Ten pairs in 20 levels of a triaxial oscillator, with constant pairing

A grain has 20 twofold levels at ε₁, …, ε₂₀ = 0, 1.1, 2.1, 3.7, 4.7, 5.8, 6.9, 8.4, 9.5, 10.6, 10.6, 11.6, 12.7, 13.7, 14.3, 15.3, 15.3, 16.4, 17.4, 19. With b_i† creating a pair in level i and n_i = b_i†b_i = 0 or 1, H = Σ 2ε_i n_i − Σ G_ij b_i†b_j, where G_ij = 0.2 for all i and j. Bound the lowest energy E of 20 electrons that are all paired (184,756 states).

Bounds are rounded outwards (lower ones down, upper ones up). Gaps come from the printed numbers.

The best single filling of ten levels gives E ≤ 105.6 − 2 = 103.6. ⟨H⟩ is linear in the positive matrix P_ij = ⟨b_i†b_j⟩ of trace 10, and a single pair's energies are ≥ −0.29, 1.95, 3.97, 7.15, …, so E ≥ 10·(−0.29) = −2.90. Yang's cap of 10·11/20 = 11/2 on P's eigenvalues gives E ≥ (11/2)·(−0.29) + (9/2)·1.95 ≥ 7.18.

Projected BCS gives E ≤ 102.916 and diagonalization gives E ≤ 102.807, a gain of 0.793 on the single filling, and gaps are shares of that. Minimizing ⟨H⟩ under more and more conditions that every state obeys (⪰ 0 marks a Gram matrix) gives lower bounds:
(1) P ⪰ 0, ⟨n_i⟩ ≤ 1 and Σ⟨n_i⟩ = 10 (210 moments, 70 ms): E ≥ 79.792, gap 2902%. This optimum has |P(1,2)| = 1.00, above √((1 − ⟨n₁⟩)(1 − ⟨n₂⟩)) = √((1 − 1.00)(1 − 1.00)), which (2) forbids.
(2) Holes, ⟨b_i b_j†⟩ ⪰ 0 (210 moments, 90 ms): E ≥ 102.748, gap 7.4%.
(3) Positive density matrices for all 190 sets of two levels (400 moments, 0.5 s): E ≥ 102.748, no gain to these digits.
(4) ⟨n_i n_j⟩ ⪰ 0 and Σ_j ⟨n_i n_j⟩ = 10⟨n_i⟩ (400 moments, 0.5 s): E ≥ 102.784, gap 2.9%. This optimum violates (5), with the eigenvalue −0.014 at k = 10.
(5) The 40 matrices ⟨m b_i†b_j + (1 − m) b_j b_i†⟩ ⪰ 0, with m = n_k or 1 − n_k and i, j ≠ k (400 moments, 1 s): E ≥ 102.789, gap 2.3%.
At (5), dropping (2) gives 102.766, (3) gives 102.752 and (4) gives 102.788.

Some of the moments at some of these optima (uncertified), beside the trial states':
optimum | (1) | (2) | (4) | (5) | projected BCS | diagonalization
⟨n₁⟩ | 1.00 | 1.00 | 1.00 | 1.00 | 1.00 | 1.00
⟨n₇⟩ | 1.00 | 0.99 | 0.99 | 0.99 | 0.99 | 0.99
⟨n₈⟩ | 1.00 | 0.98 | 0.98 | 0.98 | 0.98 | 0.98
⟨n₉⟩ | 1.00 | 0.93 | 0.95 | 0.95 | 0.95 | 0.96
⟨n₁₀⟩ | 0.29 | 0.50 | 0.49 | 0.49 | 0.49 | 0.49
⟨n₁₁⟩ | 0.29 | 0.50 | 0.49 | 0.49 | 0.49 | 0.49
⟨n₁₂⟩ | 0.14 | 0.06 | 0.05 | 0.05 | 0.05 | 0.05
⟨n₁₃⟩ | 0.08 | 0.02 | 0.02 | 0.02 | 0.02 | 0.02
⟨n₁₄⟩ | 0.05 | 0.01 | 0.01 | 0.01 | 0.01 | 0.01
⟨n₂₀⟩ | 0.01 | 0.002 | 0.002 | 0.002 | 0.001 | 0.002
P(10,1) | 0.54 | 0.02 | 0.02 | 0.02 | 0.02 | 0.02
P(10,9) | 0.54 | 0.18 | 0.13 | 0.13 | 0.14 | 0.13
P(10,11) | 0.29 | 0.50 | 0.47 | 0.46 | 0.43 | 0.45
P(10,12) | 0.20 | 0.16 | 0.14 | 0.14 | 0.15 | 0.13
P(10,20) | 0.06 | 0.02 | 0.02 | 0.02 | 0.02 | 0.02
P's top eigenvalue | 10.00 | 1.43 | 1.33 | 1.33 | 1.33 | 1.31

So E is 102.789 to 102.807, with the lower bound from step (5), whose own certificate isn't printed. Other sectors are bounded by separate runs of step (5) and of the trial states. With levels 10 and 11 blocked by single electrons (energy 10.6 + 10.6) and nine pairs in the rest, the total is 103.559 to 103.561. Breaking that pair changes the energy by 0.752 to 0.772, against 0 without interaction. With levels 9 and 11 blocked by single electrons (energy 9.5 + 10.6) and nine pairs in the rest, the total is 104.620 to 104.623. Breaking that pair changes the energy by 1.813 to 1.834, against 1.1 without interaction.